An organic radical with 17 nuclei, in a field

An electron spin 1/2 has H = 100 Sᶻ + Σ A S·I (model values, MHz) with 1 × ³¹P (I = 1/2, A = 40), 6 × ¹H (I = 1/2, A = 20), 4 × ²H (I = 1, A = 12) and 6 × ¹⁹F (I = 1/2, A = −2). Bound the lowest energy E at M = Sᶻ + Σ Iᶻ = −7, 0 and 5.

Bounds are rounded outwards (lower ones down, upper ones up), and the pieces' minima and the coefficients in Hψ/ψ are rounded down. Gains and percentages come from the printed bounds.

A star of bonds has no sign problem, so by Perron–Frobenius each group's total spin K is maximal in the lowest state, K = (1/2, 3, 4, 3). Give each a piece A S·K + βSᶻ − μm, with m = Sᶻ + Kᶻ. These sum to H − μM if Σβ = 100 + 3μ, and then E ≥ μM + the sum of their minima. Their lower Breit–Rabi levels are −A/4 − μm − ½√(A²(K+½)² + 2Aβm + β²), or AK/2 ± β/2 − μm in the stretched states m = ±(K+½). With μ = 0, β = (63, 26, 11, 0) gives E ≥ −47.313 − 50.211 − 34.469 − 3.000 = −134.993 at every M.

Barta's bound is E ≥ min Hψ/ψ for any ψ > 0, with the off-diagonal elements made negative. View a group as 2K qubits with n up, and take ψ = Π zⁿ. To the diagonal energy, flip-flops add −Σ|A|z(2K − n)/2 with the electron up, and −Σ|A|n/(2z) with it down.

M = −7. The basis state Sᶻ = −1/2, Kᶻ = (1/2, 0, −4, −3) gives E ≤ −(100 + 40×1/2 − 12×4 + 2×3)/2 = −39. With μ = −6 the minima are:
  A = 40, β = 10, at m = 0: −10 − ½√(40² + 10²) ≥ −30.616
  A = 20, β = 42, at m = −3/2: −5 − 9 − ½√(70² − 2520 + 42²) ≥ −46.187
  A = 12, β = 41, at m = −5/2: −3 − 15 − ½√(54² − 2460 + 41²) ≥ −41.114
  A = −2, β = −11, at m = −7/2 (stretched): −3 + 5.5 − 21 ≥ −18.500
So E ≥ −30.616 − 46.187 − 41.114 − 18.500 + 42 = −94.417. With z = (1.2, 0.73, 0.34, 0.04), Hψ/ψ is at least:
  electron up, Σn = 3: −95.36 + 44n₁ + 17.3n₂ + 8.04n₃ − 0.96n₄, least at (0, 0, 0, 3): −98.24
  electron down, Σn = 4: 11 − 36.667n₁ − 23.699n₂ − 23.648n₃ − 24n₄, least at (1, 0, 0, 3): −97.667
So E ≥ −98.24 by Barta. Diagonalizing 41 states certifies [−70.955, −70.954], with ⟨Kᶻ⟩ ≈ (0.06, −1.02, −2.87, −2.98).

M = 0. The basis state Sᶻ = −1/2, Kᶻ = (1/2, 3, 0, −3) gives E ≤ −(100 + 40×1/2 + 20×3 + 2×3)/2 = −93. With μ = −3 the minima are:
  A = 40, β = 36.8, at m = 0: −10 − ½√(40² + 36.8²) ≥ −37.177
  A = 20, β = 26.3, at m = 3/2: −5 + 4.5 − ½√(70² + 1578 + 26.3²) ≥ −42.838
  A = 12, β = 35.4, at m = 3/2: −3 + 4.5 − ½√(54² + 1274.4 + 35.4²) ≥ −35.391
  A = −2, β = −7.5, at m = −7/2 (stretched): −3 + 3.75 − 10.5 ≥ −9.750
So E ≥ −37.177 − 42.838 − 35.391 − 9.750 = −125.156. With z = (1.6, 1.6, 1.6, 1), Hψ/ψ is at least:
  electron up, Σn = 10: −221.8 + 52n₁ + 26n₂ + 15.6n₃, least at (0, 0, 4, 6): −159.4
  electron down, Σn = 11: 11 − 32.5n₁ − 16.25n₂ − 9.75n₃, least at (1, 6, 4, 0): −158
So E ≥ −159.4 by Barta. Diagonalizing 170 states certifies [−107.731, −107.730], with ⟨Kᶻ⟩ ≈ (0.39, 1.96, 1.03, −2.98).

M = 5. The basis state Sᶻ = −1/2, Kᶻ = (1/2, 3, 4, −2) gives E ≤ −(100 + 40×1/2 + 20×3 + 12×4 + 2×2)/2 = −116. With μ = 0.4 the minima are:
  A = 40, β = 62, at m = 0: −10 − ½√(40² + 62²) ≥ −46.892
  A = 20, β = 25.2, at m = 5/2: −5 − 1 − ½√(70² + 2520 + 25.2²) ≥ −50.875
  A = 12, β = 10, at m = 7/2: −3 − 1.4 − ½√(54² + 840 + 10²) ≥ −35.449
  A = −2, β = 4, at m = −5/2: 0.5 + 1 − ½√(7² + 40 + 4²) ≥ −3.624
So E ≥ −46.892 − 50.875 − 35.449 − 3.624 + 2 = −134.84. With z = (2.3, 3, 5.6, 41), Hψ/ψ is at least:
  electron up, Σn = 15: −751.8 + 66n₁ + 40n₂ + 39.6n₃ + 40n₄, least at (0, 6, 8, 1): −155
  electron down, Σn = 16: 11 − 28.696n₁ − 13.334n₂ − 7.072n₃ + 0.975n₄, least at (1, 6, 8, 1): −153.301
So E ≥ −155 by Barta. Diagonalizing 85 states certifies [−121.7806, −121.7805], with ⟨Kᶻ⟩ ≈ (0.49, 2.98, 3.99, −1.99).

Each bound's distance from the upper end of E's enclosure, relative to that end's gain below the basis state. The last two bounds optimize a log ψ that is quadratic in the n's:
M | gain | pieces | Barta | quadratic, lower | quadratic, upper
−7 | 31.954 | 73% | 85% | −71.30 (1.1%) | −70.952 (<0.01%)
0 | 14.73 | 118% | 351% | −109.24 (10%) | −107.708 (0.15%)
5 | 5.7805 | 226% | 575% | −123.40 (28%) | −121.7801 (<0.01%)